The order of levels in an oscillator with a non-polynomial term in three dimensions

(a) A particle in three dimensions has H = −∇² + V with V = 2r² − 2/(1 + r²) − 4/(1 + r²)² (ħ²/2m = 1). Let E(n, ℓ) be the level with n radial nodes and angular momentum ℓ ≥ 0. Place E(1, 0) among the nodeless levels E(0, ℓ).
(b) As in (a), with V = 2r² − 2/(1 + r²) − 16/(1 + r²)².

Bounds are rounded outwards (lower ones down, upper ones up). Percentages come from the rounded numbers as printed.

(a) Sector ℓ = 0. Here ∇²ψ = ψ″ + 2ψ′/r, with weight r². Put y = 1/(1 + r²) ∈ (0, 1], so that y′ = −2ry², r² = 1/y − 1 and V = 2/y − 2 − 2y − 4y². Let ξ = P exp(−∫W dr) have one node. States that vanish at ξ's node form a subspace of codimension one, on which Barta's argument works on each side, so E(1, 0) ≥ inf U with U = Hξ/ξ = V + div W − W² + (2WP′ − ∇²P)/P and div W = W′ + 2W/r. W is chosen to cancel the pole, and primes mean d/dr. Take P = y − 3/5 and W = 21r/20. Then
  2WP′ − ∇²P = −21y/5 + 11y²/5 + 8y³ = (7y + 8y²)(y − 3/5)
  V + div W − W² = 359/(400y) + 901/400 − 2y − 4y²
  U = 359/(400y) + 901/400 + 5y + 4y²
  y(U − 7) = 359/400 − 1899y/400 + 5y² + 4y³ = (y − 7/20)²(34/5 + 4y) + (y − 1/4)² + 1/500 + 9y/400 ≥ 0
so E(1, 0) ≥ 7.

Take φ = y² and the orthogonal χ = (y − 5/8)φ. Matrix elements are taken as (g, Hh) = ∫(g′h′ + Vgh). Averaging over the normalized φ², ⟨yⁿ⁺¹⟩/⟨yⁿ⟩ = (2n + 5)/(2(n + 4)), so ⟨1/y⟩ = 2, ⟨y⟩ = 5/8, ⟨y²⟩ = 7/16, ⟨y³⟩ = 21/64 and ⟨y⁴⟩ = 33/128. Then
  (φ, Hφ) = ⟨2/y − 2 + 14y − 20y²⟩ = 4 − 2 + 35/4 − 35/4 = 2
  (φ, Hχ) = ⟨−5/(4y) + 13/4 − 43y/4 + 69y²/2 − 28y³⟩ = −5/2 + 13/4 − 215/32 + 483/32 − 147/16 = −1/16
  (χ, Hχ) = ⟨25/(32y) − 105/32 + 319y/32 − 597y²/16 + 69y³ − 40y⁴⟩ = 25/16 − 105/32 + 1595/256 − 4179/256 + 1449/64 − 165/16 = 33/64
  ‖χ‖² = ⟨25/64 − 5y/4 + y²⟩ = 25/64 − 25/32 + 7/16 = 3/64
The Ritz values solve (E − 2)(E − 11) = 1/12, so E(0, 0) ≤ 13/2 − √((9/2)² + 1/12) = 13/2 − √183/3 < 2.00 and E(1, 0) ≤ 13/2 + √((9/2)² + 1/12) = 13/2 + √183/3 < 11.01.

Sector ℓ = 1, where ψ = rf(r) times a harmonic and the weight is r⁴. The state f = y^a has ⟨yⁿ⁺¹⟩/⟨yⁿ⟩ = (4a + 2n − 5)/(2(2a + n)), and kinetic energy 5a(4a − 5)/(2(2a + 1)). So ⟨H⟩ = 5a(4a − 5)/(2(2a + 1)) + 4(2a − 1)/(4a − 7) − 2 − (4a − 5)/(2a) − (4a − 5)(4a − 3)/(2a(2a + 1)), which has a minimum near a = 2.60, and a = 5/2 gives E(0, 1) ≤ 125/24 + 16/3 − 2 − 1 − 7/6 = 51/8 < 6.38.

Sector ℓ = 3, where ψ = r³f(r) times a harmonic and the weight is r⁸. Here H ≥ inf U with U = V + div W − W² and div W = W′ + 8W/r. For W = r(27/20 + 13y/20),
  div W = 243/20 + 91y/20 + 13y²/10 and W² = 729/(400y) − 27/400 − 533y/400 − 169y²/400
  U = 71/(400y) + 4087/400 + 1553y/400 − 911y²/400
  y(U − 176/15) = 71/400 − 1819y/1200 + 1553y²/400 − 911y³/400 = (y − 1/4)²(439/160 − 911y/400) + (77/12800 − 31y/19200) ≥ 0
so E(0, 3) ≥ 176/15 > 11.73.

So E(0, 1) < E(1, 0) < E(0, 3), with 7.00 ≤ E(1, 0) ≤ 11.01, a width of 61% of its numerical height above E(0, 0). These bounds don't place E(0, 2). Numerically (uncertified), E(1, 0) ≈ 8.132, E(0, 0) ≈ 1.507, E(0, 1) ≈ 5.321, E(0, 2) ≈ 8.683 and E(0, 3) ≈ 11.822.

(b) Sector ℓ = 0. Here ∇²ψ = ψ″ + 2ψ′/r, with weight r². Put y = 1/(1 + r²) ∈ (0, 1], so that y′ = −2ry², r² = 1/y − 1 and V = 2/y − 2 − 2y − 16y². Take P = y − 16/25 and W = 104r/75. Then
  2WP′ − ∇²P = −416y/75 + 266y²/75 + 8y³ = (26y/3 + 8y²)(y − 16/25)
  V + div W − W² = 434/(5625y) + 22966/5625 − 2y − 16y²
  U = 434/(5625y) + 22966/5625 + 20y/3 − 8y²
  y(U − 14/5) = 434/5625 + 7216y/5625 + 20y²/3 − 8y³ = (1 − y)(284/5625 + 4y/3 + 8y²) + 2/75 ≥ 0
so E(1, 0) ≥ 14/5 = 2.8.

Take φ = y^(5/2) and the orthogonal χ = (y − 7/10)φ. Averaging over the normalized φ², ⟨yⁿ⁺¹⟩/⟨yⁿ⟩ = (2n + 7)/(2(n + 5)), so ⟨1/y⟩ = 8/5, ⟨y⟩ = 7/10, ⟨y²⟩ = 21/40, ⟨y³⟩ = 33/80 and ⟨y⁴⟩ = 429/1280. Then
  (φ, Hφ) = ⟨2/y − 2 + 23y − 41y²⟩ = 16/5 − 2 + 161/10 − 861/40 = −169/40
  (φ, Hχ) = ⟨−7/(5y) + 17/5 − 181y/10 + 617y²/10 − 51y³⟩ = −56/25 + 17/5 − 1267/100 + 12957/400 − 1683/80 = −31/200
  (χ, Hχ) = ⟨49/(50y) − 189/50 + 1607y/100 − 6829y²/100 + 592y³/5 − 65y⁴⟩ = 196/125 − 189/50 + 11249/1000 − 143409/4000 + 1221/25 − 5577/256 = 7667/32000
  ‖χ‖² = ⟨49/100 − 7y/5 + y²⟩ = 49/100 − 49/50 + 21/40 = 7/200
The Ritz values solve (E + 169/40)(E − 7667/1120) = 961/1400, so E(0, 0) ≤ 587/448 − √((12399/2240)² + 961/1400) < −4.28 and E(1, 0) ≤ 587/448 + √((12399/2240)² + 961/1400) < 6.91.

Sector ℓ = 1, where ψ = rf(r) times a harmonic and the weight is r⁴. The state f = y^a has ⟨yⁿ⁺¹⟩/⟨yⁿ⟩ = (4a + 2n − 5)/(2(2a + n)), and kinetic energy 5a(4a − 5)/(2(2a + 1)). So ⟨H⟩ = 5a(4a − 5)/(2(2a + 1)) + 4(2a − 1)/(4a − 7) − 2 − (4a − 5)/(2a) − 2(4a − 5)(4a − 3)/(a(2a + 1)), which has a minimum near a = 2.91, and a = 3 gives E(0, 1) ≤ 15/2 + 4 − 2 − 7/6 − 6 = 7/3 < 2.34.

Sector ℓ = 3, where ψ = r³f(r) times a harmonic and the weight is r⁸. Here H ≥ inf U with U = V + div W − W² and div W = W′ + 8W/r. For W = 5ry,
  div W = 35y + 10y² and W² = 25y − 25y²
  U = 2/y − 2 + 8y + 19y²
  y(U − 26/3) = 2 − 32y/3 + 8y² + 19y³ = (y − 1/3)²(167/12 + 19y) + (27/4)(y − 7/27)² ≥ 0
so E(0, 3) ≥ 26/3 > 8.66.

So E(0, 1) < E(1, 0) < E(0, 3), with 2.80 ≤ E(1, 0) ≤ 6.91, a width of 42% of its numerical height above E(0, 0). These bounds don't place E(0, 2). Numerically (uncertified), E(1, 0) ≈ 5.251, E(0, 0) ≈ −4.443, E(0, 1) ≈ 1.913, E(0, 2) ≈ 6.713 and E(0, 3) ≈ 10.601.